# A lower bound from sets of anticommuting Pauli strings: one C–C π bond and one lone pair of tetrafluoroethylene

Tetrafluoroethylene (C₂F₄, SMILES FC(F)=C(F)F, with its heavy atoms numbered from the left). Bond lengths in Å: C2–C4 1.33. We keep 4 electrons in 3 atom-centred combinations of RHF/6-31G orbitals, and freeze the other 44. They are 1 = p(C2), 2 = p(C4), 3 = p(F6). Only the Coulomb integrals (pp|qq) are kept, and the mean field of the others is included in h.

H = Σ h_pq E_pq + ½ Σ (pq|rs) (E_pq E_rs − δ_qr E_ps), where E_pq = a†_p↑ a_q↑ + a†_p↓ a_q↓. It is defined by these rounded integrals, in units of 10 millihartree, with h_pq = h_qp and (pq|rs) = (qp|rs) = (rs|pq). Any others are zero.
h11 = −128, h22 = −156, h33 = −219, h12 = −18, h13 = 2, h23 = −13
(11|11) = 64, (11|22) = 34, (11|33) = 22, (22|22) = 64, (22|33) = 35, (33|33) = 93

Proved bounds are rounded outwards, and the gaps between them come from the printed numbers. Means, estimates and other approximate numbers below are rounded one at a time, so a list of them can miss its exact total in the last digit, and one that shows as zero may just be small. The bounds and gains that are used to compare choices come from unrounded coefficients, so a proof with rounded ones can differ from them. Choices that are combined are tuned again together, so their gains do not simply add.

The aim is to bound the lowest energy E with two up and two down electrons from below, mainly by using which terms of H anticommute.

## Pauli strings

Give each spin orbital a qubit, and write a string as its 3 up qubits, a dot and its 3 down qubits. The Jordan–Wigner mapping turns an occupation into (1 − Z)/2, and a hop a†_p a_q + a†_q a_p into (XZ…ZX + YZ…ZY)/2, running from p to q. With fixed numbers of up and down electrons, exchanging X and Y in a half that has an even number of each, as all of ours do, leaves a string's mean unchanged, and so does exchanging the two halves, in a ground state that is even or odd under reversing all spins. So we may add up the coefficients of such equivalent strings, and later use whichever of them is convenient. Then E is the mean, in that ground state, of
−356.75 + 40 ZII·III + 55 IZI·III + 115.5 IIZ·III + 17 ZZI·III + 11 ZIZ·III + 16 ZII·ZII + 17 ZII·IZI + 11 ZII·IIZ + 17.5 IZZ·III + 16 IZI·IZI + 17.5 IZI·IIZ + 23.25 IIZ·IIZ − 36 XXI·III + 4 XZX·III − 26 IXX·III

Each string P has P² = 1, so 1 ± P = (1 ± P)²/2 is a square. Bounding every string by itself gives E ≥ −356.75 − 422.75 = −779.5.

## A trial state

H is small enough to diagonalize numerically, so we use the ground state and its energy to choose a short trial state, allowing up to nine configurations and 36 determinants in all. For an upper bound, mix these configurations, where |↑↓2⟩ means a†_1↑ a†_2↓ a†_3↑ a†_3↓ acting on the vacuum, and so on:
φ1 = |↑↓2⟩ − |↓↑2⟩
φ2 = |022⟩
φ3 = |202⟩
φ4 = |↑2↓⟩ − |↓2↑⟩
φ5 = |2↑↓⟩ − |2↓↑⟩
The determinant |↑↓2⟩ has the energy −128 − 156 − 2·219 + 93 + 34 + 2·22 + 2·35 = −481. By the Slater–Condon rules, the lower triangle of ⟨φi|H + 481|φj⟩ is
φ1: 0
φ2: −36, 28
φ3: −36, 0, 32
φ4: 26, 4, 0, 92
φ5: −4, 0, −26, 36, 122
Take ψ = 50 φ1 + 33 φ2 + 34 φ3 − 12 φ4 + 9 φ5. Then ⟨ψ|H + 481|ψ⟩ = −212242 and ⟨ψ|ψ⟩ = 7695, so E ≤ −481 − 212242/7695 ≤ −508.58.

## Using the numbers of electrons

A term c P wastes |c| + c ⟨P⟩, which we work out, like the later slacks and sums of squares, from unrounded means. In ψ, the strings with only Z waste about 244.3, and the others waste 26.6. But the numbers of electrons are fixed, so
M↑ = 1 + ZII·III + IZI·III + IIZ·III
is zero. So we can add ½ (M B + B M) for any B, which is the product M B without the pairs of strings that anticommute. Each string in B adds its coefficient to all its products with a single Z, so it can reduce several of them at once. We can also subtract a product (1 ± P)(1 ± P′) of commuting strings, which is a square, and wastes little if one factor nearly vanishes in ψ. We let B have a constant, each single Z and each hop with a nonzero (pq|rr), and allow every product in which P and P′ are single Z, or are ZZ that share a Z. We expect good multiples to cancel the strings whose signs are wrong for ψ, and to leave large ones with the right sign, as the next step will need those. To find the multiples, we don't use ψ, but look ahead, and tune them for a high bound together with sets of anticommuting strings of any size, with a small penalty on the products. We keep those multiples throughout, though others may suit single strings or pairs better. With multiples that were tuned numerically, together with anticommuting sets, adding
M↑ (−31.5 − 0.5 ZII·III − 7.25 IZI·III − 10.25 IIZ·III − 9.5 III·ZII − 16 III·IZI − 1.5 III·IIZ)
and subtracting
0.75(1 − ZII·III)(1 − III·ZII) + 21.75(1 + IIZ·III)(1 + III·IIZ) + 5.75(1 + ZZI·III)(1 + ZII·ZII)
leaves the constant −434.5 and these strings.

| string | coefficient | mean in ψ |
| --- | --- | --- |
| IZI·III | 0.25 | −0.03 |
| IIZ·III | 28.75 | −0.94 |
| ZZI·III | 3.5 | −0.94 |
| ZIZ·III | 0.25 | −0.03 |
| ZII·IZI | −14.25 | 0.36 |
| XXI·III | −36 | 0.90 |
| XZX·III | 4 | −0.22 |
| IXX·III | −26 | 0.24 |

The products waste about 0.8. Now the strings with only Z waste about 11.5 and the others 26.6, and bounding each by itself gives E ≥ −434.5 − 113 = −547.5.

## Pairs of anticommuting strings

Two strings anticommute when the number of places at which they have different letters, neither of them I, is odd. If all the strings in A = Σ c P anticommute with each other, their cross terms cancel and A² = Σ c². So for any r ≥ √(Σ c²), r + A ≥ (r + A)²/2r ≥ 0, and the whole set costs r in place of Σ |c|. We take r to be that root, rounded up. A small term x that joins a large term z then adds only about x²/2z. So we expect a string whose mean is small to do best with a partner that is large and already has the right sign. A large string can be divided among several sets, and it is best divided in proportion to the sizes of its partners.

Searching numerically through the 14 inequivalent pairs for the best bound, and then dropping any that add little, gives these.

| set | r | slack in ψ |
| --- | --- | --- |
| −14.25 ZII·IZI − 21.9 XXI·III | 26.13 | 1.35 |
| −6.2 XXI·III + 4 XZX·III | 7.38 | 0.93 |
| 28.75 IIZ·III − 18.6 IXX·III | 34.25 | 2.80 |
| 3.5 ZZI·III − 2.3 IXX·III | 4.19 | 0.35 |
| −7.9 XXI·III − 5.1 IYY·III | 9.41 | 1.11 |

That leaves, outside any set,
0.25 IZI·III + 0.25 ZIZ·III
whose sizes add up to 0.5, with a slack of about 0.49 in ψ.
Hence E ≥ −434.5 − 26.13 − 7.38 − 34.25 − 4.19 − 9.41 − 0.5 = −516.36.

## Larger sets

The same square shows that the means of anticommuting strings obey the uncertainty relation Σ ⟨P⟩² ≤ 1. The bound above, with its best shares, would be reached if each string had the mean −c/r of its set, or ±1 outside any set. A larger set can help only if those means break the relation. Repeat the numerical search, with sets of any size. Its result includes three larger sets. The table has those, and for comparison three random sets, cut to their three largest strings. The last column is what each would add alone to the pairs' bound (computed, not proved).

| source | strings | means that reach the bound | their sum of squares | the same sum in ψ | gain |
| --- | --- | --- | --- | --- | --- |
| the search | ZII·IZI, III·XXI, III·IYY | 0.54, 0.84, 0.54 | 1.30 | 0.99 | 3.7 |
| the search | IIZ·III, XZX·III, IXX·III | −0.84, −0.54, 0.54 | 1.30 | 0.99 | 1.9 |
| the search | ZZI·III, XZX·III, IXX·III | −0.84, −0.54, 0.54 | 1.30 | 0.99 | 0.6 |
| random | IZI·III, XXI·III, IYY·III | −1.00, 0.84, 0.54 | 2.00 | 0.86 | 0.2 |
| random | ZIZ·III, XXI·III, IYY·III | −1.00, 0.84, 0.54 | 2.00 | 0.86 | 0.2 |
| random | ZII·IZI, XXI·III, XZX·III | 0.54, 0.84, −0.54 | 1.30 | 0.98 | 1.8 |

In full, that search gives these sets.

| set | r | slack in ψ |
| --- | --- | --- |
| 28.75 IIZ·III + 3.6 XZX·III − 10.6 IXX·III | 30.86 | 0.50 |
| 3.5 ZZI·III + 0.4 XZX·III − 1.3 IXX·III | 3.76 | 0.07 |
| −14.25 ZII·IZI − 36 III·XXI − 14.1 III·IYY | 41.21 | 0.43 |

That leaves, outside any set,
0.25 IZI·III + 0.25 ZIZ·III
whose sizes add up to 0.5, with a slack of about 0.49 in ψ.
Hence E ≥ −434.5 − 30.86 − 3.76 − 41.21 − 0.5 = −510.83.

## Result

So −510.83 ≤ E ≤ −508.58 is proved for this Hamiltonian. The window is 2.25 wide (about 23 millihartree). Diagonalizing in floating point gives E ≈ −508.63, which isn't part of the proof.

# The same method for one C–S π bond and two lone pairs of thioformaldehyde

Thioformaldehyde (CH₂S, SMILES C=S). It lies in the yz plane. Bond lengths in Å: C–S 1.60. We keep 6 electrons in 4 atom-centred combinations of RHF/cc-pVDZ orbitals, and freeze the other 18. They are 1 = s(S), 2 = px(C), 3 = px(S), 4 = py(S). Only the Coulomb integrals (pp|qq) and the larger exchange integrals (pq|pq) are kept, and the mean field of the others is included in h.

H = Σ h_pq E_pq + ½ Σ (pq|rs) (E_pq E_rs − δ_qr E_ps), where E_pq = a†_p↑ a_q↑ + a†_p↓ a_q↓. It is defined by these rounded integrals, in units of 5 millihartree, with h_pq = h_qp and (pq|rs) = (qp|rs) = (rs|pq). Any others are zero.
h11 = −564, h22 = −351, h33 = −478, h44 = −476, h23 = −22
(11|11) = 113, (11|22) = 50, (11|33) = 93, (11|44) = 92, (22|22) = 120, (22|33) = 59, (22|44) = 56, (33|33) = 96, (33|44) = 84, (44|44) = 93
(13|13) = 18, (14|14) = 18, (34|34) = 5

The aim is to bound the lowest energy E with three up and three down electrons from below, mainly by using which terms of H anticommute.

## Pauli strings

Give each spin orbital a qubit, and write a string as its 4 up qubits, a dot and its 4 down qubits. With fixed numbers of up and down electrons, exchanging X and Y in a half that has an even number of each, as all of ours do, leaves a string's mean unchanged, and so does exchanging the two halves, in a ground state that is even or odd under reversing all spins. So we may add up the coefficients of such equivalent strings, and later use whichever of them is convenient. Then E is the mean, in that ground state, of
−1350 + 290.5 ZIII·IIII + 126 IZII·IIII + 205.5 IIZI·IIII + 209 IIIZ·IIII + 25 ZZII·IIII + 37.5 ZIZI·IIII + 37 ZIIZ·IIII + 28.25 ZIII·ZIII + 25 ZIII·IZII + 46.5 ZIII·IIZI + 46 ZIII·IIIZ + 29.5 IZZI·IIII + 28 IZIZ·IIII + 30 IZII·IZII + 29.5 IZII·IIZI + 28 IZII·IIIZ + 39.5 IIZZ·IIII + 24 IIZI·IIZI + 42 IIZI·IIIZ + 23.25 IIIZ·IIIZ − 44 IXXI·IIII + 18 XZXI·XZXI + 18 XZZX·XZZX + 5 IIXX·IIXX

Bounding every string by itself gives E ≥ −1350 − 1435 = −2785.

## A trial state

H is small enough to diagonalize numerically, so we use the ground state and its energy to choose a short trial state, allowing up to nine configurations and 36 determinants in all. For an upper bound, mix these configurations, where |2↑↓2⟩ means a†_1↑ a†_1↓ a†_2↑ a†_3↓ a†_4↑ a†_4↓ acting on the vacuum, and so on:
φ1 = |2↑↓2⟩ − |2↓↑2⟩
φ2 = |2022⟩
φ3 = |2202⟩
The determinant |2↑↓2⟩ has the energy −2·564 − 351 − 478 − 2·476 + 113 + 93 + 2·50 + 2·93 + 4·92 + 59 + 2·56 + 2·84 − 18 − 2·18 − 5 = −1769. By the Slater–Condon rules, the lower triangle of ⟨φi|H + 1769|φj⟩ is
φ1: 0
φ2: −44, 29
φ3: −44, 0, 69
Take ψ = 10 φ1 + 8 φ2 + 5 φ3. Then ⟨ψ|H + 1769|ψ⟩ = −7859 and ⟨ψ|ψ⟩ = 289, so E ≤ −1769 − 7859/289 ≤ −1796.19.

## Using the numbers of electrons

A term c P wastes |c| + c ⟨P⟩, which we work out, like the later slacks and sums of squares, from unrounded means. In ψ, the strings with only Z waste about 943.4, and the others waste 45.4. But the numbers of electrons are fixed, so
M↑ = 2 + ZIII·IIII + IZII·IIII + IIZI·IIII + IIIZ·IIII
is zero. So we can add ½ (M B + B M) for any B, which is the product M B without the pairs of strings that anticommute. With multiples that were tuned numerically, together with anticommuting sets, adding
M↑ (−112.75 − 17.5 ZIII·IIII − 7.5 IZII·IIII − 20 IIZI·IIII − 19.5 IIIZ·IIII − 25.25 IIII·ZIII − 6.25 IIII·IZII − 21.25 IIII·IIZI − 20.75 IIII·IIIZ)
and subtracting
3(1 + ZIII·IIII)(1 + IIII·ZIII) + 6.5(1 + ZIII·IIII)(1 − IIII·IZII) + 4(1 − IZII·IIII)(1 − IIII·IZII) + 2.75(1 + IIZI·IIII)(1 + IIII·IIZI) + 2.5(1 + IIIZ·IIII)(1 + IIII·IIIZ) + 2(1 + IZZI·IIII)(1 + IZII·IZII) + (1 + IZIZ·IIII)(1 + IZII·IZII)
leaves the constant −1661.75 and these strings.

| string | coefficient | mean in ψ |
| --- | --- | --- |
| ZIII·IIII | 79.75 | −1.00 |
| IZII·IIII | 0.25 | 0.13 |
| IIZI·IIII | 4.75 | −0.13 |
| IIIZ·IIII | 10.75 | −1.00 |
| IZII·IZII | 16.75 | −0.38 |
| IXXI·IIII | −44 | 0.90 |
| XZXI·XZXI | 18 | 0.00 |
| XZZX·XZZX | 18 | 0.00 |
| IIXX·IIXX | 5 | 0.00 |

The products waste about 2.7. Now the strings with only Z waste about 14.7 and the others 45.4, and bounding each by itself gives E ≥ −1661.75 − 197.25 = −1859.

## Pairs of anticommuting strings

Searching numerically through the 14 inequivalent pairs for the best bound, and then dropping any that add little, gives these.

| set | r | slack in ψ |
| --- | --- | --- |
| 4.75 IIZI·IIII − 9.7 IXXI·IIII | 10.81 | 1.44 |
| 16.75 IZII·IZII − 34.3 IXXI·IIII | 38.18 | 0.89 |
| 39.9 ZIII·IIII + 18 XZXI·XZXI | 43.78 | 3.88 |
| 39.85 ZIII·IIII + 18 XZZX·YZZY | 43.73 | 3.88 |
| 10.75 IIIZ·IIII + 5 IIXX·IIYY | 11.86 | 1.11 |

That leaves, outside any set,
0.25 IZII·IIII
whose sizes add up to 0.25, with a slack of about 0.28 in ψ.
Hence E ≥ −1661.75 − 10.81 − 38.18 − 43.78 − 43.73 − 11.86 − 0.25 = −1810.36.

## Larger sets

Repeat the numerical search, with sets of any size. Its result includes three larger sets. The table has those, and for comparison one random set, cut to its three largest strings. The last column is what each would add alone to the pairs' bound (computed, not proved).

| source | strings | means that reach the bound | their sum of squares | the same sum in ψ | gain |
| --- | --- | --- | --- | --- | --- |
| the search | ZIII·IIII, XZXI·XZXI, XZZX·YZZY | −0.91, −0.41, −0.41 | 1.17 | 1.00 | 3.8 |
| the search | IIZI·IIII, IXXI·IIII, XZXI·XZXI, IIYY·IIXX | −0.44, 0.90, −0.41, −0.42 | 1.35 | 0.83 | 1.6 |
| the search | IIIZ·IIII, XZZX·XZZX, IIXX·IIYY | −0.91, −0.41, −0.42 | 1.17 | 1.00 | 0.9 |
| random | IIZI·IIII, XZXI·XZXI, IIXX·IIYY | −0.44, −0.41, −0.42 | 0.54 | 0.02 | 0.0 |

In full, that search gives these sets.

| set | r | slack in ψ |
| --- | --- | --- |
| 16.75 IZII·IZII − 32.4 IXXI·IIII | 36.48 | 0.90 |
| 79.75 ZIII·IIII + 15.6 XZXI·XZXI + 15.9 XZZX·YZZY | 82.81 | 3.06 |
| 10.75 IIIZ·IIII + 2.1 XZZX·XZZX + 2.3 IIXX·IIYY | 11.2 | 0.45 |
| 4.75 IIZI·IIII − 11.6 IXXI·IIII + 2.4 XZXI·XZXI + 2.7 IIYY·IIXX | 13.05 | 1.97 |

That leaves, outside any set,
0.25 IZII·IIII
whose sizes add up to 0.25, with a slack of about 0.28 in ψ.
Hence E ≥ −1661.75 − 36.48 − 82.81 − 11.2 − 13.05 − 0.25 = −1805.54.

## Result

So −1805.54 ≤ E ≤ −1796.19 is proved for this Hamiltonian. The window is 9.35 wide (about 47 millihartree). Diagonalizing in floating point gives E ≈ −1796.36, which isn't part of the proof.

# The same method for one Li–Mg σ bond and three empty orbitals of the molecule [Li][Mg][F] with its Mg–F bond stretched to 4.25 Å

The molecule FLiMg (SMILES [Li][Mg][F]), with its Mg–F bond stretched from 1.74 to 4.25 Å. It lies along z. Bond lengths in Å: Li–Mg 2.50. We keep 2 electrons in 5 atom-centred combinations of RHF/cc-pVDZ orbitals, and freeze the other 22. They are 1 = sp(Li→Mg), 2 = s(Mg), 3 = sp(Li), 4 = px(Mg), 5 = py(Mg). Only the Coulomb integrals (pp|qq) and the larger exchange integrals (pq|pq) are kept, and the mean field of the others is included in h. Off-diagonal elements of h that are smaller than 20 millihartree are dropped.

H = Σ h_pq E_pq + ½ Σ (pq|rs) (E_pq E_rs − δ_qr E_ps), where E_pq = a†_p↑ a_q↑ + a†_p↓ a_q↓. It is defined by these rounded integrals, in units of 10 millihartree, with h_pq = h_qp and (pq|rs) = (qp|rs) = (rs|pq). Any others are zero.
h11 = −37, h22 = −54, h33 = −36, h44 = −40, h55 = −40, h12 = −15
(11|11) = 23, (11|22) = 21, (11|33) = 19, (11|44) = 18, (11|55) = 18, (22|22) = 34, (22|33) = 15, (22|44) = 27, (22|55) = 27, (33|33) = 27, (33|44) = 12, (33|55) = 12, (44|44) = 27, (44|55) = 24, (55|55) = 27
(24|24) = 5, (25|25) = 5

The aim is to bound the lowest energy E with one up and one down electron from below, mainly by using which terms of H anticommute.

## Pauli strings

Give each spin orbital a qubit, and write a string as its 5 up qubits, a dot and its 5 down qubits. With fixed numbers of up and down electrons, exchanging X and Y in a half that has an even number of each, as all of ours do, leaves a string's mean unchanged, and so does exchanging the two halves, in a ground state that is even or odd under reversing all spins. So we may add up the coefficients of such equivalent strings, and later use whichever of them is convenient. Then E is the mean, in that ground state, of
15.5 − 50.5 ZIIII·IIIII − 48 IZIII·IIIII − 35.5 IIZII·IIIII − 52 IIIZI·IIIII − 52 IIIIZ·IIIII + 10.5 ZZIII·IIIII + 9.5 ZIZII·IIIII + 9 ZIIZI·IIIII + 9 ZIIIZ·IIIII + 5.75 ZIIII·ZIIII + 10.5 ZIIII·IZIII + 9.5 ZIIII·IIZII + 9 ZIIII·IIIZI + 9 ZIIII·IIIIZ + 7.5 IZZII·IIIII + 11 IZIZI·IIIII + 11 IZIIZ·IIIII + 8.5 IZIII·IZIII + 7.5 IZIII·IIZII + 13.5 IZIII·IIIZI + 13.5 IZIII·IIIIZ + 6 IIZZI·IIIII + 6 IIZIZ·IIIII + 6.75 IIZII·IIZII + 6 IIZII·IIIZI + 6 IIZII·IIIIZ + 12 IIIZZ·IIIII + 6.75 IIIZI·IIIZI + 12 IIIZI·IIIIZ + 6.75 IIIIZ·IIIIZ − 30 XXIII·IIIII + 5 IXZXI·IXZXI + 5 IXZZX·IXZZX

Bounding every string by itself gives E ≥ 15.5 − 500.5 = −485.

## A trial state

H is small enough to diagonalize numerically, so we use the ground state and its energy to choose a short trial state, allowing up to nine configurations and 36 determinants in all. For an upper bound, mix these configurations, where |↑↓000⟩ means a†_1↑ a†_2↓ acting on the vacuum, and so on:
φ1 = |↑↓000⟩ − |↓↑000⟩
φ2 = |02000⟩
φ3 = |20000⟩
φ4 = |00020⟩ + |00002⟩
The determinant |↑↓000⟩ has the energy −37 − 54 + 21 = −70. By the Slater–Condon rules, the lower triangle of ⟨φi|H + 70|φj⟩ is
φ1: 0
φ2: −30, −4
φ3: −30, 0, 19
φ4: 0, 10, 0, 34
Take ψ = 8 φ1 + 10 φ2 + 5 φ3 − φ4. Then ⟨ψ|H + 70|ψ⟩ = −7291 and ⟨ψ|ψ⟩ = 255, so E ≤ −70 − 7291/255 ≤ −98.59.

## Using the numbers of electrons

A term c P wastes |c| + c ⟨P⟩, which we work out, like the later slacks and sums of squares, from unrounded means. In ψ, the strings with only Z waste about 375.4, and the others waste 11.0. But the numbers of electrons are fixed, so
M↑ = −3 + ZIIII·IIIII + IZIII·IIIII + IIZII·IIIII + IIIZI·IIIII + IIIIZ·IIIII
is zero. So we can add ½ (M B + B M) for any B, which is the product M B without the pairs of strings that anticommute. With multiples that were tuned numerically, together with anticommuting sets, adding
M↑ (15.75 − 6.5 ZIIII·IIIII − 3 IZIII·IIIII − 0.5 IIZII·IIIII − 5.5 IIIZI·IIIII − 5.5 IIIIZ·IIIII − 5 IIIII·ZIIII − 8 IIIII·IZIII − 4.5 IIIII·IIZII − 6 IIIII·IIIZI − 6 IIIII·IIIIZ)
and subtracting
0.5(1 + IZIII·IIIII)(1 + IIIII·IZIII) + 2.25(1 − IIZII·IIIII)(1 − IIIII·IIZII) + 0.5(1 − IIIZI·IIIII)(1 − IIIIZ·IIIII) + 0.75(1 − IIIZI·IIIII)(1 − IIIII·IIIZI) + 0.75(1 − IIIIZ·IIIII)(1 − IIIII·IIIIZ) + 0.5(1 + ZZIII·IIIII)(1 − ZIIII·IIIZI) + 0.5(1 + ZZIII·IIIII)(1 − ZIIII·IIIIZ) + 1.25(1 + ZIZII·IIIII)(1 − ZIIII·IIIZI) + 1.25(1 + ZIZII·IIIII)(1 − ZIIII·IIIIZ) + 0.25(1 − ZIIZI·IIIII)(1 + ZIIII·ZIIII) + 0.25(1 − ZIIIZ·IIIII)(1 + ZIIII·ZIIII) + 2.5(1 + IZIZI·IIIII)(1 − IZIII·IIZII) + 2.5(1 + IZIIZ·IIIII)(1 − IZIII·IIZII) + 0.75(1 − IIZII·IIIZI)(1 − IIZII·IIIIZ)
leaves the constant −67.25 and these strings.

| string | coefficient | mean in ψ |
| --- | --- | --- |
| ZIIII·IIIII | −0.25 | 0.30 |
| IZIII·IIIII | −0.25 | −0.29 |
| IIZII·IIIII | −0.25 | 1.00 |
| IIIZI·IIIII | 0.25 | 0.99 |
| IIIIZ·IIIII | 0.25 | 0.99 |
| ZIIZI·IIIII | −2.75 | 0.29 |
| ZIIIZ·IIIII | −2.75 | 0.29 |
| ZIIII·ZIIII | 0.25 | 0.00 |
| ZIIII·IZIII | −2.5 | 0.02 |
| IZZII·IIIII | 4 | −0.29 |
| IIIZZ·IIIII | −0.25 | 0.98 |
| XXIII·IIIII | −30 | 0.94 |
| IXZXI·IXZXI | 5 | −0.08 |
| IXZZX·IXZZX | 5 | −0.08 |

The products waste about 0.5. Now the strings with only Z waste about 10.9 and the others 11.0, and bounding each by itself gives E ≥ −67.25 − 53.75 = −121.

## Pairs of anticommuting strings

Searching numerically through the 22 inequivalent pairs for the best bound, and then dropping any that add little, gives these.

| set | r | slack in ψ |
| --- | --- | --- |
| −2.75 ZIIZI·IIIII − 3.8 XXIII·IIIII | 4.7 | 0.31 |
| −2.75 ZIIIZ·IIIII − 3.8 XXIII·IIIII | 4.7 | 0.31 |
| 0.25 ZIIII·ZIIII − 0.3 XXIII·IIIII | 0.4 | 0.12 |
| −2.5 ZIIII·IZIII − 3.5 XXIII·IIIII | 4.31 | 0.97 |
| 4 IZZII·IIIII − 5.5 XXIII·IIIII | 6.81 | 0.49 |
| 0.25 IIIZI·IIIII + 0.2 IXZXI·IXZXI | 0.33 | 0.56 |
| −0.25 IIIZZ·IIIII + 0.2 IXZXI·IXZXI | 0.33 | 0.07 |
| −6.4 XXIII·IIIII + 4.6 IYZYI·IXZXI | 7.89 | 1.51 |
| 0.25 IIIIZ·IIIII + 0.2 IXZZX·IXZZX | 0.33 | 0.56 |
| −6.7 XXIII·IIIII + 4.8 IYZZY·IYZZY | 8.25 | 1.57 |

That leaves, outside any set,
−0.25 ZIIII·IIIII − 0.25 IZIII·IIIII − 0.25 IIZII·IIIII
whose sizes add up to 0.75, with a slack of about 0.50 in ψ.
Hence E ≥ −67.25 − 4.7 − 4.7 − 0.4 − 4.31 − 6.81 − 0.33 − 0.33 − 7.89 − 0.33 − 8.25 − 0.75 = −106.05.

## Larger sets

Repeat the numerical search, with sets of any size. Its result includes four larger sets. The table has the three with the largest r, and for comparison four random sets, cut to their three largest strings. The last column is what each would add alone to the pairs' bound (computed, not proved).

| source | strings | means that reach the bound | their sum of squares | the same sum in ψ | gain |
| --- | --- | --- | --- | --- | --- |
| the search | IZZII·IIIII, XXIII·IIIII, IYZYI·IXZXI, IYZZY·IYZZY | −0.59, 0.81, −0.59, −0.59 | 1.69 | 0.98 | 3.1 |
| the search | ZIIII·IZIII, XXIII·IIIII, IYZYI·IXZXI, IYZZY·IYZZY | 0.59, 0.81, −0.59, −0.59 | 1.69 | 0.90 | 2.6 |
| the search | ZIIZI·IIIII, XXIII·IIIII, IYZYI·IXZXI | 0.59, 0.81, −0.59 | 1.34 | 0.98 | 1.1 |
| random | IZIII·IIIII, IXZXI·IXZXI, IYZZY·IXZZX | 1.00, −0.59, −0.59 | 1.69 | 0.09 | 0.1 |
| random | ZIIIZ·IIIII, XXIII·IIIII, IYZZY·IXZZX | 0.59, 0.81, −0.59 | 1.34 | 0.98 | 1.2 |
| random | IZZII·IIIII, IXZXI·IXZXI, IYZZY·IXZZX | −0.59, −0.59, −0.59 | 1.03 | 0.09 | 0.0 |
| random | IIIZZ·IIIII, IXZXI·IXZXI, IXZZX·IYZZY | 0.81, −0.59, −0.59 | 1.34 | 0.98 | 0.1 |

In full, that search gives these sets.

| set | r | slack in ψ |
| --- | --- | --- |
| −0.25 ZIIII·IIIII − 0.5 XXIII·IIIII | 0.56 | 0.01 |
| 0.25 ZIIII·ZIIII − 0.5 XXIII·IIIII | 0.56 | 0.09 |
| −2.75 ZIIZI·IIIII − 6.2 XXIII·IIIII + 1.3 IYZYI·IXZXI | 6.91 | 0.16 |
| −2.75 ZIIIZ·IIIII − 6.2 XXIII·IIIII + 1.3 IYZZY·IXZZX | 6.91 | 0.16 |
| −2.5 ZIIII·IZIII − 6.4 XXIII·IIIII + 1.4 IYZYI·IXZXI + 1.4 IYZZY·IYZZY | 7.16 | 0.87 |
| 4 IZZII·IIIII − 10.2 XXIII·IIIII + 2.3 IYZYI·IXZXI + 2.3 IYZZY·IYZZY | 11.43 | 0.32 |

That leaves, outside any set,
−0.25 IZIII·IIIII − 0.25 IIZII·IIIII + 0.25 IIIZI·IIIII + 0.25 IIIIZ·IIIII − 0.25 IIIZZ·IIIII
whose sizes add up to 1.25, with a slack of about 1.32 in ψ.
Hence E ≥ −67.25 − 0.56 − 0.56 − 6.91 − 6.91 − 7.16 − 11.43 − 1.25 = −102.03.

The earlier tuning of the multiples and sets together, with nothing rounded or dropped, had reached about −100.60 (computed, not proved).

## Result

So −102.03 ≤ E ≤ −98.59 is proved for this Hamiltonian. The window is 3.44 wide (about 34 millihartree). Diagonalizing in floating point gives E ≈ −98.60, which isn't part of the proof.